One electron on the bare nuclei of C₄H₄N₂O₂ (SMILES NC(=O)c1ncco1)

The 12 nuclei of C₄H₄N₂O₂ are fixed by this idealized Z-matrix, in bohr and degrees:
N1
C2 N1 2.6
O3 C2 2.3 N1 120
C4 C2 2.75 N1 115 O3 180
N5 C4 2.5 C2 126 N1 0
C6 N5 2.6 C4 104 C2 180
C7 C6 2.6 N5 110 C4 0
O8 C7 2.55 C6 108 N5 0
H9 N1 1.9 C2 120 O3 180
H10 N1 1.9 C2 119 O3 0
H11 C6 2.05 N5 122 C4 180
H12 C7 2.05 C6 135 N5 180
One nonrelativistic electron in ℝ³ has H = −½Δ − Σ Zᵢ/rᵢ in atomic units. We enclose the deepest levels of this ion, C₄H₄N₂O₂⁵⁷⁺.

Bounds are rounded outwards (lower ones down, upper ones up). Percentages come from the printed numbers.

Near a nucleus Z, the other 11 attract by Φ + U₁ + U₂ + …, where the multipole Uₗ has the angular mean square (Mₗrˡ)²/(2l+1), so M₁ is the field. Its 1s level should be near e = −Z²/2 − Φ. Distances are shown rounded, but all sums use them unrounded.
N1: Φ = 6/2.6 + 8/4.25 + 6/4.51 + 7/5.33 + 6/7.84 + 6/8.58 + 8/6.94 + 2×1/1.9 + 1/9.39 + 1/10.5 ≈ 10.707, so e ≈ −35.207. The fields, 0.89 from C2, 0.44 from O3, 0.29 from C4, 0.28 from H9 and 7 more, combine to M₁ = 1.70; M₂ = 0.505 and M₃ = 0.226.
C2: Φ = 7/2.6 + 8/2.3 + 6/2.75 + 7/4.68 + 6/6.71 + 6/6.72 + 8/4.67 + 1/3.91 + 1/3.89 + 1/8.59 + 1/8.50 ≈ 14.095, so e ≈ −32.095. The fields, 1.5 from O3, 1.0 from N1, 0.79 from C4, 0.37 from O8 and 7 more, combine to M₁ = 0.413; M₂ = 0.824 and M₃ = 0.444.
O3: Φ = 7/4.25 + 6/2.3 + 6/4.48 + 7/6.78 + 6/8.47 + 6/7.87 + 8/5.42 + 1/5.94 + 1/4.68 + 1/10.5 + 1/9.33 ≈ 10.160, so e ≈ −42.160. The fields, 1.1 from C2, 0.39 from N1, 0.30 from C4, 0.27 from O8 and 7 more, combine to M₁ = 2.22; M₂ = 0.618 and M₃ = 0.224.
C4: Φ = 7/4.51 + 6/2.75 + 8/4.48 + 7/2.5 + 6/4.02 + 6/4.09 + 8/2.62 + 1/4.79 + 1/6.26 + 1/5.98 + 1/6.02 ≈ 15.031, so e ≈ −33.031. The fields, 1.2 from O8, 1.1 from N5, 0.79 from C2, 0.40 from O3 and 7 more, combine to M₁ = 0.503; M₂ = 0.789 and M₃ = 0.341.
N5: Φ = 7/5.33 + 6/4.68 + 8/6.78 + 6/2.5 + 6/2.6 + 6/4.26 + 8/4.28 + 1/4.63 + 1/7.23 + 1/4.08 + 1/6.29 ≈ 12.521, so e ≈ −37.021. The fields, 0.96 from C4, 0.89 from C6, 0.44 from O8, 0.33 from C7 and 7 more, combine to M₁ = 2.03; M₂ = 0.551 and M₃ = 0.230.
C6: Φ = 7/7.84 + 6/6.71 + 8/8.47 + 6/4.02 + 7/2.6 + 6/2.6 + 8/4.17 + 1/7.23 + 1/9.73 + 1/2.05 + 1/4.30 ≈ 12.105, so e ≈ −30.105. The fields, 1.0 from N5, 0.89 from C7, 0.46 from O8, 0.37 from C4 and 7 more, combine to M₁ = 2.01; M₂ = 0.564 and M₃ = 0.261.
C7: Φ = 7/8.58 + 6/6.72 + 8/7.87 + 6/4.09 + 7/4.26 + 6/2.6 + 8/2.55 + 1/8.53 + 1/10.4 + 1/4.19 + 1/2.05 ≈ 12.220, so e ≈ −30.220. The fields, 1.2 from O8, 0.89 from C6, 0.39 from N5, 0.36 from C4 and 7 more, combine to M₁ = 2.10; M₂ = 0.600 and M₃ = 0.288.
O8: Φ = 7/6.94 + 6/4.67 + 8/5.42 + 6/2.62 + 7/4.28 + 6/4.17 + 6/2.55 + 1/7.40 + 1/8.52 + 1/6.16 + 1/3.93 ≈ 12.159, so e ≈ −44.159. The fields, 0.92 from C7, 0.87 from C4, 0.38 from N5, 0.35 from C6 and 7 more, combine to M₁ = 1.94; M₂ = 0.532 and M₃ = 0.219.

Cutting space into disjoint balls and their exterior, with Neumann conditions, lowers every level. For a nucleus alone in a ball of radius d, the slopes of hydrogen's regular s and p solutions at Zd give floors, in units of Z²: O (d = 0.7) has its first two levels above −0.503×64 and −0.181×64; N (d = 0.8) has its first two levels above −0.503×49 and −0.181×49; C (d = 0.8) has its first two levels above −0.509×36 and −0.193×36; H (d = 0.5) has no level under −3.056. In C4's ball the others attract by at most Σ Z/(distance − 0.8) ≈ 7/3.71 + 6/1.95 + 8/3.68 + 7/1.7 + 6/3.22 + 6/3.29 + 8/1.82 + 1/3.99 + 1/5.46 + 1/5.18 + 1/5.22, which rounds up to 20.2. The exterior's potential is harmonic, so it is lowest on some ball's surface. For each ball, here are that attraction, the floors under its first two levels, and the floor under the potential on its surface.
ball | others | first | second | surface
N1 | 13.8 | −38.5 | −22.7 | −22.6
C2 | 19.2 | −37.6 | −26.2 | −26.7
O3 | 12.5 | −44.7 | −24.1 | −24.0
C4 | 20.2 | −38.6 | −27.2 | −27.7
N5 | 16.3 | −41.0 | −25.2 | −25.1
C6 | 15.9 | −34.3 | −22.9 | −23.4
C7 | 16.2 | −34.6 | −23.2 | −23.7
O8 | 15.2 | −47.4 | −26.8 | −26.7
H9 (the worst H) | 14.8 | −17.9 | – | −16.8
So at most 8 levels lie under ρ = −27.7, set by C4's surface, and the ground energy is at least −47.4, against −1682 for the united atom.

With that count, Temple's lower bound lies about σ²/(−27.7 − e) under the energy of a trial function with variance σ². A plain 1s has σ² ≈ M₁²/Z² + 9M₂²/2Z⁴ + 45M₃²/Z⁶. The factor 1 + Σ Uₗ(1/(lZ²) + r/((l+1)Z)), over l ≤ L, cancels those multipoles and gains about 9M₁²/4Z⁴ + 15M₂²/2Z⁶ + 525M₃²/8Z⁸.
N1: σ² ≈ 1.70²/49 + 0.505²/534 + 0.226²/2614 ≈ 0.059, and with every remainder bounded it is at most 0.060, costing 0.060/7.51 = 0.0080. Polarizing gains 0.0027 + 1.6×10⁻⁵ + 5.8×10⁻⁷, and leaves σ² ≤ 0.00076, 9.2×10⁻⁵, 6.7×10⁻⁵ for L = 1, 2, 3.
C2: σ² ≈ 0.413²/36 + 0.824²/288 + 0.444²/1037 ≈ 0.0073, and with every remainder bounded it is at most 0.0076, costing 0.0076/4.40 = 0.0017. Polarizing gains 0.00030 + 0.00011 + 7.7×10⁻⁶, and leaves σ² ≤ 0.0027, 0.00026, 3.0×10⁻⁵ for L = 1, 2, 3.
O3: σ² ≈ 2.22²/64 + 0.618²/910 + 0.224²/5825 ≈ 0.077, and with every remainder bounded it is at most 0.078, costing 0.078/14.5 = 0.0054. Polarizing gains 0.0027 + 1.1×10⁻⁵ + 2.0×10⁻⁷, and leaves σ² ≤ 0.00069, 7.2×10⁻⁵, 5.9×10⁻⁵ for L = 1, 2, 3.
C4: σ² ≈ 0.503²/36 + 0.789²/288 + 0.341²/1037 ≈ 0.0093, and with every remainder bounded it is at most 0.0095, costing 0.0095/5.33 = 0.0018. Polarizing gains 0.00044 + 0.00010 + 4.5×10⁻⁶, and leaves σ² ≤ 0.0025, 0.00015, 1.9×10⁻⁵ for L = 1, 2, 3.
N5: σ² ≈ 2.03²/49 + 0.551²/534 + 0.230²/2614 ≈ 0.085, and with every remainder bounded it is at most 0.086, costing 0.086/9.32 = 0.0092. Polarizing gains 0.0039 + 1.9×10⁻⁵ + 6.0×10⁻⁷, and leaves σ² ≤ 0.00085, 0.00015, 0.00012 for L = 1, 2, 3.
C6: σ² ≈ 2.01²/36 + 0.564²/288 + 0.261²/1037 ≈ 0.11, and with every remainder bounded it is at most 0.12, costing 0.12/2.41 = 0.050. Polarizing gains 0.0070 + 5.1×10⁻⁵ + 2.7×10⁻⁶, and leaves σ² ≤ 0.0022, 0.00051, 0.00042 for L = 1, 2, 3.
C7: σ² ≈ 2.10²/36 + 0.600²/288 + 0.288²/1037 ≈ 0.12, and with every remainder bounded it is at most 0.13, costing 0.13/2.52 = 0.052. Polarizing gains 0.0077 + 5.8×10⁻⁵ + 3.2×10⁻⁶, and leaves σ² ≤ 0.0025, 0.00062, 0.00051 for L = 1, 2, 3.
O8: σ² ≈ 1.94²/64 + 0.532²/910 + 0.219²/5825 ≈ 0.059, and with every remainder bounded it is at most 0.060, costing 0.060/16.5 = 0.0036. Polarizing gains 0.0021 + 8.1×10⁻⁶ + 1.9×10⁻⁷, and leaves σ² ≤ 0.00040, 4.3×10⁻⁵, 3.3×10⁻⁵ for L = 1, 2, 3.

Lehmann's method treats the 8 functions together: if (H−λ)(H−ρ) is negative on the span of m of them, m levels lie between λ and ρ. Terms between sites are bounded by Cauchy–Schwarz. This and Ritz's upper bounds take 1.2 s of interval arithmetic. The table has each level's enclosure without polarization, its widths before rounding as L grows, and the best enclosure.
level | near | L=0 | widths at L=1, 2, 3 | best | width/Φ
1 | O8 | [−44.1625, −44.1588] | 2×10⁻⁵, 2×10⁻⁶, 2×10⁻⁶ | [−44.160886, −44.160884] | 2×10⁻⁵%
2 | O3 | [−42.1650, −42.1595] | 5×10⁻⁵, 4×10⁻⁶, 4×10⁻⁶ | [−42.162325, −42.162321] | 4×10⁻⁵%
3 | N5 | [−37.0307, −37.0214] | 9×10⁻⁵, 1×10⁻⁵, 1×10⁻⁵ | [−37.02539, −37.02537] | 0.0002%
4 | N1 | [−35.2147, −35.2067] | 0.0001, 1×10⁻⁵, 8×10⁻⁶ | [−35.209472, −35.209463] | 8×10⁻⁵%
5 | C4 | [−33.0323, −33.0305] | 0.0005, 3×10⁻⁵, 4×10⁻⁶ | [−33.031059, −33.031054] | 3×10⁻⁵%
6 | C2 | [−32.0971, −32.0953] | 0.0006, 6×10⁻⁵, 9×10⁻⁶ | [−32.095749, −32.095739] | 7×10⁻⁵%
7 | C7 | [−30.270, −30.220] | 0.001, 0.0002, 0.0002 | [−30.2282, −30.2279] | 0.002%
8 | C6 | [−30.153, −30.105] | 0.0009, 0.0002, 0.0002 | [−30.1125, −30.1123] | 0.002%

The O levels spread over at least 1.99, from O8 up to O3. The N levels spread over at least 1.81, from N5 up to N1. The C levels spread over at least 2.91, from C4 up to C6. To more digits C7's e is in [−30.2201375, −30.2201374], so level 7 lies between 0.00776 and 0.00807 below it. The balls' −47.4 was 7.3% too low.